Cutting a 2×7 ladder into fragments: lower bounds in the Hubbard model

The 14 sites have one orbital each, and the 19 bonds are 1–2–…–7, 8–9–…–14, 1–8, 2–9, 3–10, 4–11, 5–12, 6–13 and 7–14. The Hamiltonian is H = −t Σ hᵢⱼ + U Σ nᵢ↑nᵢ↓, where hᵢⱼ = Σσ (c†ᵢσ cⱼσ + h.c.) hops along a bond. Here t = 1 and U = 4, so energies are in units of t.

We bound E₀, the lowest energy of this finite lattice model with 13 electrons, using interacting pieces of at most six sites.

Bounds are rounded outwards (lower ones down, upper ones up), unless marked “about”. Gaps and percentages come from the printed numbers.

From above, the best determinant found gives −8.763 and a matrix-product state of bond dimension 200 gives E₀ ≤ −10.388, with a hopping energy of −15.5. For a lower bound, put xᵢ = nᵢ − 1 and qᵢ = xᵢ²/2. Since Σxᵢ = −1, the on-site terms equal 4Σqᵢ − 2, and any multiple μ(Σxᵢ + 1) can be subtracted. If H is cut into pieces, E₀ is at least the sum of their lowest eigenvalues, each taken over all electron numbers N and spins S (Anderson's bound).

Start with the connected triples. Each term is shared equally among those of the 34 pieces that contain it. Here μ = −1.2, which leaves a constant of −0.8. Like pieces share a row.

piece | how many | N, S | energy ≥
−(1/3)h₁₂ − 0.25h₂₃ + q₁ + 0.5q₂ + (4/9)q₃ + 0.3x₁ + 0.15x₂ + (2/15)x₃ | 4 | 2, 0 | −0.537
−(1/3)h₁₂ − 0.5h₁₈ + q₁ + q₈ + 0.5q₂ + 0.3(x₁ + x₈) + 0.15x₂ | 4 | 2, 0 | −0.790
−(1/3)h₁₂ − 0.25h₂₉ + q₁ + 0.5(q₂ + q₉) + 0.3x₁ + 0.15(x₂ + x₉) | 4 | 2, 0 | −0.530
−0.25(h₂₃ + h₃₄) + 0.5q₂ + (4/9)(q₃ + q₄) + 0.15x₂ + (2/15)(x₃ + x₄) | 8 | 2, 0 | −0.486
−0.25(h₂₃ + h₂₉) + 0.5(q₂ + q₉) + (4/9)q₃ + 0.15(x₂ + x₉) + (2/15)x₃ | 4 | 2, 0 | −0.477
−0.25(h₃₄ + h₄₅) + (4/9)(q₃ + q₄ + q₅) + (2/15)(x₃ + x₄ + x₅) | 10 | 2, 0 | −0.493

So E₀ ≥ −0.8 − 4×0.537 − 4×0.790 − 4×0.530 − 8×0.486 − 4×0.477 − 10×0.493 = −18.954. The pieces' ground states disagree: ⟨h₁₂⟩ is 1.18 in {1, 2, 8} but 1.40 in {1, 2, 3} (the symmetry-averaged trial state has 0.88), and ⟨q₂⟩ is 0.208 in {2, 3, 9} but 0.298 in {1, 2, 8} (the trial state has 0.127). Moving a little of a term to the piece where it contributes the higher energy raises the sum.

The next table tunes the shares, then adds a free-electron piece that spans the whole graph (its minimum is −Σ|one-electron levels|), and then lets overlapping pieces trade terms Sᵢ·Sⱼ, xᵢxⱼ and longer hops that cancel in the sum. Each entry has its own tuned μ. A piece that lies inside a larger one is dropped.

pieces | how many | sites in each | equal | tuned | free piece | trades | gap/hopping energy | seconds
bonds | 19 | 2 | −26.15 | −25.96 | −16.84 | −16.84 | 42% | 0.5
stars (a site and its neighbours) | 14 | 3–4 | −15.79 | −14.49 | −14.20 | −13.87 | 22% | 0.8
connected triples | 34 | 3 | −18.55 | −17.84 | −15.48 | −15.16 | 31% | 1.3
squares | 6 | 4 | −15.18 | −15.11 | −14.13 | −14.05 | 24% | 0.6
connected sets of four | 54 | 4 | −17.45 | −13.29 | −13.28 | −12.89 | 16% | 7.8
fused squares (joined in pairs where they share a bond) | 5 | 6 | −12.53 | −11.80 | −11.80 | −11.66 | 8.2% | 13
bonds with all their neighbours | 13 | 6 | −14.01 | −11.78 | −11.78 | −11.66 | 8.2% | 28

For the bonds with all their neighbours, the three steps remove 62%, 0% and 3% of the equal shares' gap. Without the free piece, the tuned bonds do worse than simply dropping U, which gives about −18.81.

Here is a whole certificate on the bonds with all their neighbours, with the shares from the column “tuned” rounded. Here μ = −1.12, which leaves a constant of −0.88. Four pieces are left with no terms. Copies are images under the symmetries of H. A piece's slack is its mean in the symmetry-averaged trial state less its bound.

piece | copies | N, S | energy ≥ | slack
−(h₁₂ + h₁₈ + h₈₉) − 0.56(h₂₃ + h₉,₁₀) − 0.86h₂₉ − 0.23h₃,₁₀ + 4(q₁ + q₈) + 3.3(q₂ + q₉) + 0.93(q₃ + q₁₀) + 1.12(x₁ + x₈) + 0.85(x₂ + x₉) + 0.44(x₃ + x₁₀) | 2 | 5, 1/2 | −2.852 | 0.168
−0.17h₂₃ − 0.37h₃₄ − 0.15(h₃,₁₀ + h₄₅) − 0.13h₄,₁₁ − 0.08h₁₀,₁₁ + 0.21q₂ + 1.13q₃ + 1.06q₄ + 0.17q₅ + 0.2q₁₀ + 0.19q₁₁ + 0.09x₂ + 0.19x₃ + 0.23x₄ + 0.08x₅ + 0.06x₁₀ + 0.07x₁₁ | 4 | 6, 0 | −0.655 | 0.158
−0.27(h₂₃ + h₉,₁₀) − 0.14h₂₉ − 0.28(h₃₄ + h₁₀,₁₁) − 0.41h₃,₁₀ − 0.15h₄,₁₁ + 0.49(q₂ + q₉) + 1.37(q₃ + q₁₀) + 0.46(q₄ + q₁₁) + 0.18(x₂ + x₄ + x₉ + x₁₁) + 0.27(x₃ + x₁₀) | 2 | 6, 0 | −1.057 | 0.168
−0.12(h₃₄ + h₄₅ + h₁₀,₁₁ + h₁₁,₁₂) − 0.06(h₃,₁₀ + h₅,₁₂) − 0.18h₄,₁₁ + 0.2(q₃ + q₅ + q₁₀ + q₁₂) + 0.58(q₄ + q₁₁) + 0.08(x₃ + x₅ + x₁₀ + x₁₂) + 0.16(x₄ + x₁₁) | 1 | 5, 1/2 | −0.477 | 0.104

So E₀ ≥ −0.88 − 2×2.852 − 4×0.655 − 2×1.057 − 0.477 = −11.795. The slacks of all copies add up to 1.408, which is this certificate's gap up to rounding, and 45% of that lies in the piece on {2, 3, 4, 5, 10, 11} and its images. The best entry in the table of all the cuts gives −11.66 ≤ E₀ ≤ −10.388.